Hydrogen at the focus of a hard spheroid

Let r₁ and r₂ be the distances from z = −1.5 and z = 1.5 on the axis. An electron is kept to r₁ + r₂ < 15, with ψ = 0 on the boundary and H = −½∇² − 1/r₂, in atomic units. Enclose E, the lowest level with L_z = 1, in the 3D continuum.

Bounds are rounded outwards (lower ones down, upper ones up), as are the least and greatest ratios before they are added. Gaps come from the printed numbers.

Removing the wall gives E ≥ −1/8. The ball of radius 6 about the nucleus fits inside, so a local-energy bound in it gives E ≤ −0.05555. The ball of radius 9 contains the cavity, so a local-energy bound in it gives E ≥ −0.1138.

With ξ, η = (r₁ ± r₂)/3 and ψ = (x + iy) f(ξ)g(η), 2r₁r₂(H − ε)ψ/ψ = α(ξ) + β(η), where
  αf = (1 − ξ²)f″ − 4ξf′ − (4.5εξ² + 3ξ)f,
  βg = (η² − 1)g″ + 4ηg′ + (4.5εη² − 3η)g.
For positive f and g that vanish at the wall, min α + min β ≥ 0 proves E ≥ ε, and max α + max β ≤ 0 proves E ≤ ε, since (H − ε)ψ/ψ then has one sign (Barta). Put ξ = 1 + 4t in f and η = 1 − 2t in g, with derivatives in t from now on. When a quotient's numerator and denominator are expanded in t^j(1 − t)^(n − j), it is a weighted mean of the ratios of their coefficients.

At ε = −0.12:
  αf = −(½t + t²)f″ − (1 + 4t)f′ − (2.46 + 7.68t − 8.64t²)f, and a finite α needs f″(1) = −(10/3)f′(1),
  f = (1 − t)(25 − 59t + 69t² − 47t³ + 18t⁴ − 3t⁵) = 25 − 84t + 128t² − 116t³ + 65t⁴ − 21t⁵ + 3t⁶,
  α = (22.5 − 10.86t − 48.62t² − 34.06t³ + 297.84t⁴ − 374.94t⁵ + 178.56t⁶ − 25.92t⁷)/(25 − 59t + 69t² − 47t³ + 18t⁴ − 3t⁵),
  with ratios 22.5/25 ≈ 0.900, 146.64/116 ≈ 1.264, 358.72/240 ≈ 1.495, 347.44/288 ≈ 1.206, 245.7/215 ≈ 1.143, 137.62/99 ≈ 1.390, 35.2/26 ≈ 1.354, 4.5/3 ≈ 1.500.
  βg = −(t − t²)g″ − (2 − 4t)g′ − (3.54 − 8.16t + 2.16t²)g,
  g = 8 − 11t + 7t² − 2t³,
  β = (−6.32 + 18.22t − 37.82t² + 51.96t³ − 31.44t⁴ + 4.32t⁵)/(8 − 11t + 7t² − 2t³),
  with ratios −6.32/8 ≈ −0.790, −13.38/29 ≈ −0.461, −28.14/43 ≈ −0.654, −15.38/33 ≈ −0.466, 0.3/13 ≈ 0.023, −1.08/2 ≈ −0.540.
Since 0.90 − 0.79 > 0, E ≥ −0.12.

At ε = −0.08:
  αf = −(½t + t²)f″ − (1 + 4t)f′ − (2.64 + 9.12t − 5.76t²)f,
  f = (1 − t)(19 − 37t + 36t² − 21t³ + 7t⁴ − t⁵) = 19 − 56t + 73t² − 57t³ + 28t⁴ − 8t⁵ + t⁶,
  α = (5.84 − 14.6t + 24.84t² − 67t³ + 135.4t⁴ − 128.16t⁵ + 49.44t⁶ − 5.76t⁷)/(19 − 37t + 36t² − 21t³ + 7t⁴ − t⁵),
  with ratios 5.84/19 ≈ 0.307, 26.28/96 ≈ 0.274, 59.88/213 ≈ 0.281, 42.6/269 ≈ 0.158, 28.2/208 ≈ 0.136, 28.08/98 ≈ 0.287, 8.8/26 ≈ 0.338, 0/3 ≈ 0.000.
  βg = −(t − t²)g″ − (2 − 4t)g′ − (3.36 − 7.44t + 1.44t²)g,
  g = 8 − 10t + 5t² − t³,
  β = (−6.88 + 23.12t − 40.72t² + 36.96t³ − 14.64t⁴ + 1.44t⁵)/(8 − 10t + 5t² − t³),
  with ratios −6.88/8 ≈ −0.860, −11.28/30 ≈ −0.376, −17.04/45 ≈ −0.379, −15.28/34 ≈ −0.449, −4.8/13 ≈ −0.369, −0.72/2 ≈ −0.360.
Since 0.34 − 0.36 < 0, E ≤ −0.08.

Polynomials fitted to flatten α and β do better, and are checked exactly. Numerical solutions guide the fits and each ε. The ranges are taken at ε ≈ E, and gaps are relative to the free level's binding 1/8. Degrees 2, 3 and 4 gave no enclosure.
degree | range of α | range of β | lower | upper | relative gap | seconds
6 | 0.024 | 3.4e-5 | −0.0918 | −0.0906 | 0.0096 | 0.2
8 | 2.8e-4 | 7.8e-8 | −0.091077 | −0.091063 | 1.1e-4 | 0.2
11 | 1.2e-7 | 3.5e-12 | −0.0910697478 | −0.0910697426 | 4.2e-8 | 0.2
α and β approach the separation constants 0.5250 and −0.5250 (uncertified).

Scaling the wall and both foci together:
focus's z | lower | upper
1.05 | 0.00242 | 0.00243
1.35 | −0.07307 | −0.07306
1.5 | −0.09107 | −0.09106
2.1 | −0.11858 | −0.11857